The magnetization curve of the spin-(3/2, ½, ½, 3/2) Heisenberg orthogonal-dimer chain

Each cell n ∈ ℤ has spins aₙ, bₙ, cₙ and dₙ of lengths 3/2, ½, ½ and 3/2 (ħ = 1), and

H = H₀ − h Sᶻ_total, with H₀ = Σₙ [aₙ·bₙ + aₙ·cₙ + bₙ·dₙ + cₙ·dₙ + bₙ·cₙ + dₙ·aₙ₊₁].

Bound M, the ground state's Sᶻ per cell, for h ≥ 0.

Bounds on energies, M and h are rounded outwards (lower ones down, upper ones up). Widths come from the printed bounds.

Let e(h) be the ground-state energy per cell. At h = 3, the translates of

K = a₁·b₁ + a₁·c₁ + b₁·d₁ + c₁·d₁ + b₁·c₁ + d₁·a₂ − aᶻ₁ − 2 aᶻ₂ − 3 bᶻ₁ − 3 cᶻ₁ − 3 dᶻ₁

add up to H. The lowest sectors of K begin at −8.569 for total Sᶻ = ½ (46 states), −9.204 for 3/2 (38), −9.5354 for 5/2 (25) and −9.331 for 7/2 (13). So e(3) ≥ −9.536.

Below, L ≤ e comes in the same way from clusters of up to eight spins, with optimized weights. These are separate certificates, which are not printed, and L(3) = −9.302 improves on the bound from K. A matrix-product state with ⟨H₀⟩ ≤ ε and magnetization m (both rounded safely) gives e ≤ U = ε − hm, rounded up. Reversing all spins shows that M ≥ 0 for h > 0. A ground state at h is a trial state at h′, so (h′ − h)M ≤ U(h) − L(h′), and the best h′ on each side gives the last column. A cluster certificate proves M = 4 for h > 5.303.

h | ε | m | U | L | proved M
0 | −6.5666 | 0 | −6.5666 | −6.728 | within ±0.36
0.5 | −6.5006 | 0.1769 | −6.589 | −6.751 | 0 to 0.65
1 | −6.2593 | 0.4976 | −6.7569 | −6.923 | 0.02 to 0.96
1.5 | −5.8268 | 0.8428 | −7.091 | −7.234 | 0.34 to 1.29
2 | −5.1892 | 1.2068 | −7.6028 | −7.735 | 0.73 to 1.67
2.5 | −4.3545 | 1.5778 | −8.299 | −8.434 | 1.12 to 2.01
3 | −3.3362 | 1.9481 | −9.1805 | −9.302 | 1.49 to 2.33
3.5 | −2.1216 | 2.3217 | −10.2475 | −10.343 | 1.89 to 2.68
4 | −0.6832 | 2.7051 | −11.5036 | −11.584 | 2.32 to 3.06
4.5 | 0.9573 | 3.0912 | −12.9531 | −13.032 | 2.73 to 3.40
5 | 2.9029 | 3.5002 | −14.5981 | −14.652 | 3.13 to 3.81
5.5 | 5.5 | 4 | −16.5 | −16.5 | 4

The trial magnetization rises at every step of this grid until it saturates.

At h = 2.5, the rows 2 and 3 give (−7.735 + 8.299)/0.5 ≤ M ≤ (−8.299 + 9.302)/0.5. That interval depends on the cluster (a run of sites in the order a₁, b₁, c₁, d₁, a₂, …) as follows. The row a₁…a₂ beats the −9.536 of K on the same cluster, because K has simple weights in place of the optimal ones.

best of up to three clusters of each length, by the sum of both L | L(2) | L(3) | M(2.5) | width, as a part of saturation | time
a₁…a₂ | −8.017 | −9.529 | 0.56 to 2.46 | 48% | 0.1 s
a₁…b₂ | −7.927 | −9.456 | 0.74 to 2.32 | 40% | 0.3 s
c₁…a₃ | −7.783 | −9.331 | 1.03 to 2.07 | 26% | 0.9 s
first table (up to 8 spins) | −7.735 | −9.302 | 1.12 to 2.01 | 22% | 1 s

The rounded table can't prove an exactly flat plateau, but it limits how wide one can be. A state of magnetization M has ⟨H₀⟩ ≥ L + hM for every row of the first table. To be a ground state it must lie at or below every trial energy, which is possible only between the fields listed here for chosen values of M.

M | ⟨H₀⟩ ≥ | lowest h | highest h
0 | −6.728 | 0 | (−6.2593 + 6.728)/0.4976 ≤ 0.95
1 | −5.734 | (−5.734 + 6.2593)/(1 − 0.4976) ≥ 1.04 | (−4.3545 + 5.734)/(1.5778 − 1) ≤ 2.39
2 | −3.302 | (−3.302 + 4.3545)/(2 − 1.5778) ≥ 2.49 | (−2.1216 + 3.302)/(2.3217 − 2) ≤ 3.67
3 | 0.468 | (0.468 + 0.6832)/(3 − 2.7051) ≥ 3.90 | (2.9029 − 0.468)/(3.5002 − 3) ≤ 4.87